Bounding an observable with 2-RDM conditions: 8 electrons in 6 orbitals of the anion N#CC[O-] with its C2–C3 bond stretched to 2.25 Å

The anion C₂H₂NO⁻ (SMILES N#CC[O-], with its heavy atoms numbered from the left), with its C2–C3 bond stretched from 1.47 to 2.25 Å. Its heavy atoms lie in the xy plane. Bond lengths in Å: N–C2 1.15. We keep 8 electrons in 6 localized RHF/6-31G orbitals, and freeze the other 22. Filled in the mean field: 1 = sp(N), 2 = σ(C2–C3), 3 = πz(N–C2), 4 = π(N–C2). Empty: 5 = πz*(N–C2), 6 = π*(N–C2).

H = Σ h_pq E_pq + ½ Σ (pq|rs)(E_pq E_rs − δ_qr E_ps), where E_pq = a_p†a_q + b_p†b_q, and a and b annihilate up and down electrons. Our bounds are for this finite model, defined by these rounded integrals, with h_pq = h_qp, (pq|rs) = (qp|rs) = (rs|pq) and all others zero. All energies are in millihartree.
h11 = −3489, h22 = −2812, h33 = −3319, h44 = −3320, h55 = −3007, h66 = −3005, h12 = 64, h14 = −1, h16 = −1, h24 = −9, h26 = −10, h35 = −237, h46 = −235
(11|11) = 751, (11|22) = 249, (11|33) = 488, (11|44) = 489, (11|55) = 478, (11|66) = 477, (22|22) = 583, (22|33) = 369, (22|44) = 369, (22|55) = 438, (22|66) = 439, (33|33) = 516, (33|44) = 474, (33|55) = 516, (33|66) = 478, (44|44) = 516, (44|55) = 478, (44|66) = 516, (55|55) = 552, (55|66) = 509, (66|66) = 553
(12|12) = 1, (13|13) = 46, (14|14) = 46, (15|15) = 50, (16|16) = 50, (23|23) = 27, (24|24) = 27, (25|25) = 53, (26|26) = 53, (34|34) = 21, (35|35) = 153, (36|36) = 15, (45|45) = 15, (46|46) = 153, (56|56) = 22
(11|12) = −6, (11|16) = 1, (11|24) = 3, (11|26) = 2, (11|35) = 170, (11|46) = 170, (22|12) = −1, (22|24) = −3, (22|26) = 1, (22|35) = −115, (22|46) = −115, (33|12) = −9, (33|24) = 2, (33|26) = 2, (33|35) = 51, (33|46) = 44, (44|12) = −9, (44|24) = 2, (44|26) = 2, (44|35) = 44, (44|46) = 51, (55|12) = −9, (55|24) = 1, (55|26) = 2, (55|35) = 10, (55|46) = 11, (66|12) = −9, (66|24) = 1, (66|26) = 3, (66|35) = 10, (66|46) = 9
(13|15) = 45, (13|23) = −2, (13|25) = −3, (14|16) = 45, (14|24) = −2, (14|26) = −3, (15|23) = 5, (15|25) = −13, (16|24) = 5, (16|26) = −13, (23|25) = −36, (24|26) = −36, (24|35) = 2, (24|46) = 2, (34|36) = 3, (34|45) = 3, (34|56) = 19, (35|46) = 123, (36|45) = 15, (36|56) = −1, (45|56) = −1

We want two-sided bounds on A = E53², twice the amplitude for moving a pair from πz(N–C2) to πz*(N–C2), in the lowest singlet. Which conditions matter for it? The variational 2-RDM (two-electron reduced density matrix) lower bound, or bootstrap, is a semidefinite program. Its unknowns are the one- and two-body moments (expectation values), and it minimizes ⟨H⟩ under conditions that the true state meets. The moments that it finds, the minimizer, need not be those of any state. They can be taken real, and averaged over spin rotations and the changes of orbitals' signs that leave H unchanged. We start with the sum rules ⟨N⟩ = 8, ⟨E_pq N⟩ = 8⟨E_pq⟩ and ⟨S²⟩ = 0, and with ⟨O†O⟩ ≥ 0 for every O that removes two electrons (the P condition), adds two (Q) or moves one (G). To bound A, we minimize ⟨A⟩ or ⟨−A⟩ instead, with the ceiling ⟨H⟩ ≤ −14182.87, which is just above the energy of the trial state. At each step we try further conditions, going on to larger ones, up to a limit, if none gains much. We shortlist them by their results, and from that list keep the cheapest that narrows the range at least nine tenths as much as the best. Tables also give the gain in the energy bound.

For orbital 1, say, α1 = a1†a1, β1 = b1†b1, α1′ = 1 − α1, n1 = E11, m1 = 2 − n1, S1 is its spin, and z1, s1 and d1 project on zero, single and double occupation. A configuration lists the number of electrons in each orbital. We compare with a trial state, here the lowest singlet eigenvector, at −14182.877. Its main configurations, with their weights rounded down, are 222200 93.5%, 221111 2.3%, 222002 1.6%, 220220 1.6%, 202220 0.15%, 202202 0.14%. Numbers are computed in floating point unless they are called proved. Proved bounds are rounded outwards. Unproved energies and gains can be off by 1 in their last digit, as we round them so that they add up. Working uses the printed numbers, an expectation value given without working uses the unrounded moments, and a 0 may be a small number rounded.

The trial state has ⟨A⟩ = −0.2566. Adding λA to H, made Hermitian, would change its energy by λ⟨A⟩ − ½χλ² to second order, with χ = 2.07 per hartree. So actual states with a small extra energy g can shift ⟨A⟩ by about √(2χg). P, Q and G bound the energy by −14186.679, which is g = 3.809 below the ceiling, and that suggests a range of ±0.1256. Diagonalizing H + λA for all λ shows that actual singlet states within that g shift it by −0.1232 and +0.1272 at most.

Step 1. The range is −0.4016 to −0.1423, a width of 0.2593. We always look at the end that is further from the trial state's value. Here that is the lower end, the minimizer of ⟨A⟩. We show a few of the moments, rounded, in units of 10⁻⁴. We mostly pick ones that differ a lot from the trial state's, or that A or a test below depends on.
moment | meaning | trial state | minimizer
m3 | holes in πz(N–C2) | 595 | 1047
n5 | electrons in πz*(N–C2) | 656 | 1122
z3 | πz(N–C2) empty | 180 | 433
m3n5 | holes in πz(N–C2) times electrons in πz*(N–C2) | 947 | 1936
S3·S6 | spin correlation of πz(N–C2) and π*(N–C2) | 48 | 84
S4·S5 | spin correlation of π(N–C2) and πz*(N–C2) | 48 | 81
E53² | a pair from πz(N–C2) to πz*(N–C2) | −2566 | −4016
Against the trial state, the minimizer changes the terms of H that move no electrons by +22.77. Among the others, it saves most on moving a pair from πz(N–C2) to πz*(N–C2) (−22.18).
With K = n5 + n6 electrons excited, ⟨K(K − 1)⟩/⟨K⟩ would be 1 for double excitations alone. It is 1.10 in the trial state and 1.27 in the minimizer, whose excitations come in larger bunches.

To find the numbered tests, we scan thousands of simple inequalities at the minimizer, and pick a few that it breaks, favouring short ones with a large estimated gain.

(1) The spin of π*(N–C2) can couple to πz(N–C2) only while that holds one electron, and S3·S6 is −¾ in a singlet and ¼ in a triplet. So S3·S6 ≤ ¼ s3.
⟨¼ s3 − S3·S6⟩ = ¼(182) − 84 = −38.5, which is impossible. The trial state gives 10.8.

Erdahl's T2 condition is ⟨O†O + OO†⟩ ≥ 0 for any sum O of products of a creator followed by two annihilators. The three-body terms cancel.
(2) This tests a diagonal element of T2 on πz(N–C2), π(N–C2) and πz*(N–C2), with u = E45a3, writing (u,v) for ⟨u†v + vu†⟩.
(u,u) = ⟨m3 − ½ m3m4 − ½ m3n5 + ½ m4n5 − 2 S4·S5⟩ = 1047 − ½(290) − ½(1936) + ½(335) − 2(81) = −60.5, which is impossible. The trial state gives 32.

T1 is like T2, but for products of three annihilators. Braces limit O to some orbitals. We can ask that a few orbitals have a positive reduced density matrix, with only the electron numbers and spins that the other orbitals can complete. Its higher moments are new unknowns, shared with any other condition on those orbitals. The Brillouin conditions are ⟨[H, E_pq]⟩ = 0, which holds in any eigenstate.
A condition's cost is its number of Lagrange multipliers: one for an equation or inequality, and r(r + 1)/2 for each spin block with r rows, which makes 2034 for P, Q and G.
To search for good orbitals for a type of condition, we estimate the gains of many choices for the end that we look at, solve with up to three of the most promising, and list the best for that end. Other candidates may just take the orbitals of a numbered test. In all we solve with 11 conditions, and list 7.
condition | cost | energy gain | least ⟨A⟩ | greatest ⟨A⟩ | width
(1) alone | 1 | 0.026 | −0.3984 | −0.1423 | 0.2561
(2) alone | 1 | 0.042 | −0.3997 | −0.1428 | 0.2569
Brillouin conditions | 15 | 0.000 | −0.4016 | −0.1423 | 0.2593
density matrix of {3,6} | 15 | 0.035 | −0.3984 | −0.1429 | 0.2555
T1 on {3,5,6} | 37 | 0.002 | −0.4007 | −0.1424 | 0.2583
density matrix of {3,5,6} | 91 | 0.478 | −0.3865 | −0.1494 | 0.2371
(2) for every choice of orbitals | 120 | 0.045 | −0.3992 | −0.1432 | 0.2560
The Brillouin conditions close 0% of the energy gap, and 0% of the range. We keep the density matrix of {3,5,6}.

Step 2. We look at the lower end, the minimizer of ⟨A⟩.
moment | meaning | trial state | minimizer
d5 | πz*(N–C2) doubly occupied | 210 | 439
m3 | holes in πz(N–C2) | 595 | 1013
n5 | electrons in πz*(N–C2) | 656 | 1070
z2 | σ(C2–C3) empty | 33 | 39
E53² | a pair from πz(N–C2) to πz*(N–C2) | −2566 | −3865

(3) W = 3 S3·S5 − 5 S4·S5 vanishes unless πz*(N–C2) has an unpaired electron. If only orbital 3 has one too, W ≥ −9/4, and if only 4 has, W ≥ −5/4. If both have, W is −½ in the quartet and −3 or 4 in the doublets. So W ≥ −3 s5.
⟨3 s5 + 3 S3·S5 − 5 S4·S5⟩ = 3(192) + 3(−123) − 5(52) = −53, which is impossible. The trial state gives 3.2.

(4) An odd number of electrons in πz*(N–C2) leaves a net spin. With Y = n5 − 1 and T = 2 S1 + 2 S2 + S5, Y + 2Tz is odd, so its square is at least 1, and averaging over rotations gives 3Y² + 4T² ≥ 3.
⟨Y²⟩ = ⟨1 − n5 + 2 d5⟩ = 10000 − 1070 + 2(439) = 9808
⟨T²⟩ = ⟨3 s1 + 3 s2 + ¾ s5 + 8 S1·S2 + 4 S1·S5 + 4 S2·S5⟩ = 3(5) + 3(6) + ¾(192) + 8(−3) + 4(−4) + 4(−7) = 109
⟨3Y² + 4T² − 3⟩ = 3(9808) + 4(109) − 30000 = −140, which is impossible. The trial state gives 2.1.

T2′ extends T2 by letting each of its two squares add its own single annihilators, on any of the same orbitals, to O. Three sets in braces give the orbitals for each of O's three factors. Doublet or quartet limits O to that spin.
We solve with 21 conditions, and list 10. From a long list like this one we also drop some at random, but never the best of all for that end.
condition | cost | energy gain | least ⟨A⟩ | greatest ⟨A⟩ | width
(3) alone | 1 | 0.010 | −0.3858 | −0.1494 | 0.2364
Brillouin conditions | 15 | 0.000 | −0.3865 | −0.1494 | 0.2371
density matrix of {1,2,5} | 91 | 0.050 | −0.3853 | −0.1496 | 0.2357
(3) for every choice of orbitals | 120 | 0.014 | −0.3857 | −0.1497 | 0.2360
quartet T2 on {3,5}†{2,4,5,6}{3,4,5,6} | 210 | 0.312 | −0.3743 | −0.1523 | 0.2220
T2′ on {3,4,6}†{5,6}{5,6} | 216 | 0.297 | −0.3782 | −0.1544 | 0.2238
T1 on {3,4,5,6} | 220 | 0.034 | −0.3843 | −0.1494 | 0.2349
density matrices of {1,2,5}, {3,4,5}, {3,4,6} and {4,5,6} | 364 | 0.486 | −0.3772 | −0.1576 | 0.2196
density matrix of {3,4,5,6} | 507 | 1.749 | −0.3383 | −0.1768 | 0.1615
T2′ on {3,4,5}†{3,4}{5,6} | 606 | 0.560 | −0.3709 | −0.1555 | 0.2154
We keep the density matrix of {3,4,5,6}.

Step 3. We look at the lower end, the minimizer of ⟨A⟩.
moment | meaning | trial state | minimizer
m3 | holes in πz(N–C2) | 595 | 838
n5 | electrons in πz*(N–C2) | 656 | 911
E21² | a pair from sp(N) to σ(C2–C3) | 46 | 65
E53² | a pair from πz(N–C2) to πz*(N–C2) | −2566 | −3383
E12E53 | electrons from σ(C2–C3) to sp(N) and from πz(N–C2) to πz*(N–C2) | −4 | −23

(5) This tests the amplitude for moving a pair from sp(N) to σ(C2–C3) with the T2 operators u = b1†a2b5, v = b2†a1b5 and w = b2†a2b3.
(u,u) = ⟨β1′α2β5 + β1α2′β5′⟩ = ⟨½ m2 − ¼ m1m2 + ¼ m1n5 − ¼ m2n5 + ⅓ S1·S2 − ⅓ S1·S5 − ⅓ S2·S5⟩ = ½(92) − ¼(12) + ¼(78) − ¼(102) + ⅓(−5) − ⅓(0) − ⅓(0) ≈ 35
(v,v) = ⟨α1β2′β5 + α1′β2β5′⟩ = ⟨½ m1 − ¼ m1m2 − ¼ m1n5 + ¼ m2n5 + ⅓ S1·S2 − ⅓ S1·S5 − ⅓ S2·S5⟩ = ½(70) − ¼(12) − ¼(78) + ¼(102) + ⅓(−5) − ⅓(0) − ⅓(0) ≈ 36
(w,w) = ⟨α2β2′β3 + α2′β2β3′⟩ = ⟨½ m2 − z2 − ⅔ S2·S3⟩ = ½(92) − 42 − ⅔(0) = 4
(u,v) = ⟨−a2†b2†b1a1⟩ = ⟨−½ E21²⟩ = −½(65) = −32.5
(u,w) = ⟨−b2†b5†b3b1⟩ = ⟨−⅙ E21E53 + ⅙ E51E23⟩ = −⅙(25) + ⅙(−13) ≈ −6.3
(v,w) = ⟨a1†b5†b3a2⟩ = ⟨⅓ E12E53 + ⅙ E52E13⟩ = ⅓(−23) + ⅙(11) ≈ −5.8
For O = u + v + w, (O,O) = 35 + 36 + 4 + 2(−32.5) + 2(−6.3) + 2(−5.8) = −14.2, which is impossible. The trial state gives 7.7.

A triangle inequality says that the probabilities of an occupation pattern on three spin orbitals and of its opposite have a nonnegative sum. The stability condition is ⟨[O†, [H, O]]⟩ ≥ 0 for every combination O of the E_pq, which keeps N and S and so can't lower the energy.
We solve with 22 conditions, and list 10.
condition | cost | energy gain | least ⟨A⟩ | greatest ⟨A⟩ | width
(5) with any coefficients | 6 | 0.009 | −0.3374 | −0.1768 | 0.1606
Brillouin conditions | 15 | 0.000 | −0.3382 | −0.1768 | 0.1614
T2 on {1,2}†{1,2}{3,5} | 172 | 0.121 | −0.3340 | −0.1793 | 0.1547
quartet T2 on {1,2}†{1,3,4,5}{2,3,4,5} | 210 | 0.213 | −0.3321 | −0.1821 | 0.1500
all triangle inequalities | 440 | 0.000 | −0.3383 | −0.1768 | 0.1615
density matrix of {1,2,3,5} | 507 | 0.338 | −0.3272 | −0.1843 | 0.1429
stability condition | 666 | 0.000 | −0.3383 | −0.1768 | 0.1615
quartet T2 on {1,2,3}†{1,3,4,5,6}{2,3,4,5,6} | 1035 | 0.342 | −0.3278 | −0.1852 | 0.1426
T2′ on {1,2}†{1,2,3}{1,2,4,5,6} | 2380 | 0.286 | −0.3300 | −0.1841 | 0.1459
T2′ on {1,2,3,4,5,6}†{1,2}{1,2,3,4,5,6} | 10263 | 0.679 | −0.3182 | −0.1958 | 0.1224
We keep T2′ on {1,2,3,4,5,6}†{1,2}{1,2,3,4,5,6}.

Step 4. We look at the lower end, the minimizer of ⟨A⟩.
moment | meaning | trial state | minimizer
m3 | holes in πz(N–C2) | 595 | 771
n5 | electrons in πz*(N–C2) | 656 | 839
m3n5 | holes in πz(N–C2) times electrons in πz*(N–C2) | 947 | 1314
E53² | a pair from πz(N–C2) to πz*(N–C2) | −2566 | −3182
E64² | a pair from π(N–C2) to π*(N–C2) | −2569 | −2634

We solve with 12 conditions, and list 7.
condition | cost | energy gain | least ⟨A⟩ | greatest ⟨A⟩ | width
Brillouin conditions | 15 | 0.000 | −0.3182 | −0.1959 | 0.1223
T2 on {1,2,3} | 423 | 0.000 | −0.3182 | −0.1958 | 0.1224
density matrix of {2,3,5,6} | 507 | 0.257 | −0.3074 | −0.2041 | 0.1033
stability condition | 666 | 0.000 | −0.3182 | −0.1958 | 0.1224
T1 on {1,2,3,4,5} | 875 | 0.000 | −0.3182 | −0.1958 | 0.1224
density matrices of {1,2,4,6} and {2,3,5,6} | 1014 | 0.394 | −0.3021 | −0.2104 | 0.0917
all of T1 | 2695 | 0.018 | −0.3177 | −0.1968 | 0.1209
We keep the density matrices of {1,2,4,6} and {2,3,5,6}.

For comparison, we add whole conditions to P, Q and G in place of ours.
condition | cost | energy gap | width | width with the Brillouin conditions too
all of T1 | 2695 | 2.844 | 0.2286 | 0.2285
all of T2′ | 30201 | 0.790 | 0.1110 | 0.1110

For the conditions that we kept, the Lagrange multipliers write A and −A as constants plus terms with nonnegative expectation values (sum-of-squares certificates, too long to print). Rounding them and the trial state, checking in exact arithmetic and rounding the result outwards proves −0.3022 ≤ ⟨A⟩ ≤ −0.2104.